Sturm sequences for eight atoms in a Kerr cavity with eight excitations

A boson a and a spin 4 have H = Ua†²a² + δa†a + g(a†S⁻ + aS⁺), with a†a + Sᶻ = 4. Enclose the two lowest levels E₀ and E₁ for
  (a) U = 3, δ = 2, g = 1
  (b) U = −1, δ = −3, g = 2
  (c) U = −1, δ = −1, g = 1
  (d) U = 1, δ = 4, g = 3

Bounds are rounded outwards (lower ones down, upper ones up), and square roots are rounded up. Percentages come from the rounded numbers as printed, and are rounded up.

(a) In the states with k photons, for k = 0 to 8, H is tridiagonal, and the squared element from k to k + 1 is cₖ = g²(k + 1)(8 − k)(k + 1). The diagonal is d = (0, 2, 10, 24, 44, 70, 102, 140, 184), and c = (8, 28, 54, 80, 100, 108, 98, 64). With √c ≤ (2.9, 5.3, 7.4, 9, 10, 10.4, 9.9, 8), Gershgorin gives E₀ ≥ −6.2. Gaussian elimination writes H − E as a sum of squares, weighted by the pivots q₀ = d₀ − E and qₖ₊₁ = dₖ₊₁ − E − cₖ/qₖ. By Sylvester's law of inertia, as many are negative as there are levels below E. They are exact fractions, shown rounded:
E | pivots (rounded) | levels below E
−3.2 | 3.20, 2.70, 2.83, 8.12, 37.34, 70.52, 103.67, 142.25, 186.75 | 0
−3.1 | 3.10, 2.52, 1.99, −0.09, 938.60, 72.99, 103.62, 142.15, 186.65 | 1
1.7 | −1.70, 5.01, 2.71, 2.35, 8.24, 56.16, 98.38, 137.30, 181.83 | 1
1.8 | −1.80, 4.64, 2.17, −2.67, 72.16, 66.81, 98.58, 137.21, 181.73 | 2
So −3.2 < E₀ < −3.1 and 1.7 < E₁ < 1.8. E₁ − E₀ is 4.9 to within 2.1%.

(b) The diagonal is d = (0, −3, −8, −15, −24, −35, −48, −63, −80), and c = (32, 112, 216, 320, 400, 432, 392, 256). With √c ≤ (5.7, 10.6, 14.7, 17.9, 20, 20.8, 19.8, 16), Gershgorin gives E₀ ≥ −98.8.
E | pivots (rounded) | levels below E
−93.2 | 93.20, 89.86, 83.95, 75.63, 64.97, 52.04, 36.90, 19.58, 0.12 | 0
−93.1 | 93.10, 89.76, 83.85, 75.52, 64.86, 51.93, 36.78, 19.44, −0.07 | 1
−72.5 | 72.50, 69.06, 62.88, 54.06, 42.58, 28.11, 9.13, −33.44, 0.16 | 1
−72.4 | 72.40, 68.96, 62.78, 53.96, 42.47, 27.98, 8.96, −34.34, −0.15 | 2
So −93.2 < E₀ < −93.1 and −72.5 < E₁ < −72.4. E₁ − E₀ is 20.7 to within 0.5%.

(c) The diagonal is d = (0, −1, −4, −9, −16, −25, −36, −49, −64), and c = (8, 28, 54, 80, 100, 108, 98, 64). With √c ≤ (2.9, 5.3, 7.4, 9, 10, 10.4, 9.9, 8), Gershgorin gives E₀ ≥ −72.
E | pivots (rounded) | levels below E
−68.1 | 68.10, 66.98, 63.68, 58.25, 50.73, 41.13, 29.47, 15.78, 0.04 | 0
−68 | 68.00, 66.88, 63.58, 58.15, 50.62, 41.02, 29.37, 15.66, −0.09 | 1
−52.1 | 52.10, 50.95, 47.55, 41.96, 34.19, 24.18, 11.63, −5.32, 0.12 | 1
−52 | 52.00, 50.85, 47.45, 41.86, 34.09, 24.07, 11.51, −5.51, −0.39 | 2
So −68.1 < E₀ < −68 and −52.1 < E₁ < −52. E₁ − E₀ is 16 to within 0.7%.

(d) The diagonal is d = (0, 4, 10, 18, 28, 40, 54, 70, 88), and c = (72, 252, 486, 720, 900, 972, 882, 576). With √c ≤ (8.5, 15.9, 22.1, 26.9, 30, 31.2, 29.7, 24), Gershgorin gives E₀ ≥ −31.
E | pivots (rounded) | levels below E
−23.9 | 23.90, 24.89, 23.77, 21.46, 18.35, 14.84, 12.41, 22.84, 86.69 | 0
−23.8 | 23.80, 24.77, 23.63, 21.23, 17.89, 13.49, 5.73, −60.07, 121.39 | 1
−10.6 | 10.60, 7.81, −11.68, 70.22, 28.35, 18.85, 13.04, 12.94, 54.09 | 1
−10.5 | 10.50, 7.64, −12.47, 67.47, 27.83, 18.16, 10.97, 0.11, −5010.78 | 2
So −23.9 < E₀ < −23.8 and −10.6 < E₁ < −10.5. E₁ − E₀ is 13.3 to within 0.8%.